Anharmonic zero-point energy of singlet HCBr

In dimensionless normal coordinates q ∈ ℝ³, without rotational and Coriolis terms, model singlet HCBr by H = Σωᵢ(pᵢ² + qᵢ²)/2 + V₃ + V₄ + 1.5Σqᵢ⁶, with pᵢ = −i∂ᵢ. In cm⁻¹, ω₁ = 2923 (C–H stretch), ω₂ = 1160 (bend) and ω₃ = 667 (C–Br stretch), and

V₃ = −343q₁³ + 255q₁q₂² − 110q₁q₂q₃ − 32q₂³ − 28q₂²q₃ − 39q₃³,
V₄ = 50q₁⁴ − 149q₁²q₂² + 40q₁²q₂q₃ − 4.5q₁²q₃² + 13q₂⁴ + 4.6q₂²q₃² + 3.3q₃⁴.

These are the leading terms, rounded, of a fit to B3LYP/def2-TZVPP gradients, and the sextic wall is added by hand. Bound the lowest eigenvalue E. All claims are about this model, not about experiment.

Bounds, including any figure marked "at least", are rounded outwards (lower ones down, upper ones up), and the threshold for t is rounded up. Widths and percentages come from the printed numbers.

The wall is needed. Without it, the potential along q = t(1, 1, 0) is 2041.5t² − 120t³ − 86t⁴, negative beyond t = 4.23, so a wave packet moved out there has arbitrarily low energy.

The harmonic ground state has energy 2375, plus ¾(50 + 13 + 3.3) + ¼(−149 − 4.5 + 4.6) = 12.5 from V₄ and 8.4375 from the wall. So E ≤ 2395.9375. At second order, V₃'s mean slopes lower this by 387²/5846 + 48²/2320 + 72.5²/1334 = 30.55, and its three-quantum states by 14.34 (10.06 from q₁³). The result, 2351.05, is no bound.

For polynomials Wᵢ(q), ‖(∂ᵢ + Wᵢ)ψ‖² ≥ 0 says that pᵢ² ≥ ∂ᵢWᵢ − Wᵢ². So E ≥ L if the potential plus Σωᵢ(∂ᵢWᵢ − Wᵢ²)/2 − L is a sum of squares. A semidefinite program finds W and a Gram matrix of size 20, which are then made exact and checked. The slack is the distance from L to the best upper bound, 2353.80, relative to the 42.1 by which the harmonic state lies above that.

terms in Wᵢ | coefficients | L | slack | time
linear | 12 | 1539.0 | 1940% | 100 ms
linear, and qᵢ², qᵢ³ | 18 | 2077.7 | 656% | 90 ms
any quadratic (without qᵢ³) | 30 | 1805.9 | 1300% | 100 ms
cubic in qᵢ and one other mode | 48 | 2320.3 | 80% | 100 ms
any cubic | 60 | 2346.5 | 17% | 200 ms

Ritz's method gives E ≤ 2366.45 with up to 2 quanta (10 states), 2354.00 with up to 4 quanta (35 states), 2353.83 with up to 6 quanta (84 states) and 2353.80 with up to 14 quanta (680 states).

The last certificate's largest terms are

W₁ ≈ 0.994q₁ − 0.114q₁² − 0.094 + 0.04q₂² − 0.027q₁q₂²
W₂ ≈ 0.99q₂ + 0.115q₁q₂ − 0.058q₁²q₂ − 0.031q₁q₃ − 0.03
W₃ ≈ 1.006q₃ − 0.072 − 0.056q₃² − 0.026q₁q₂ − 0.019q₂

To first order, −343q₁³ calls for 3·(−343)/8769 = −0.12 as the coefficient of q₁² in W₁; the optimum has −0.11. The dual program is a relaxation: it minimizes the energy over moments of q that obey just these inequalities. The next table gives the fall in L when one Wᵢ alone is kept linear, and uncertified moments for linear W / cubic W / the best Ritz state.

mode | loss | ⟨q⟩ | ⟨q²⟩ | ⟨q⁴⟩
1 (2923) | 340 | −0.077 / 0.133 / 0.129 | 0.741 / 0.544 / 0.535 | 9.73 / 0.81 / 0.89
2 (1160) | 25 | 0.046 / 0.042 / 0.041 | 1.192 / 0.511 / 0.507 | 23.43 / 0.80 / 0.77
3 (667) | 20 | −0.007 / 0.103 / 0.099 | 0.780 / 0.509 / 0.502 | 4.64 / 0.78 / 0.75

Of the first row's slack, the second row (one-mode terms) removes 66%, and the fourth (those and pairs of modes) 96%. For this model of singlet HCBr, 2346.5 ≤ E ≤ 2353.80, a width of 0.31% of E. The harmonic value 2375 is too high by at least 21, and the second-order one is not excluded. With the wall raised from 1.5, the same methods give [2358, 2372] (width 14) at 4.5 and [2393, 2422] (width 29) at 15.

Gaps and ratios use the printed bounds unless stated. Intermediate decimals and uncertified values are each rounded from full precision. The final lower bound is the row 'any cubic', and needs its whole certificate, not just the terms printed.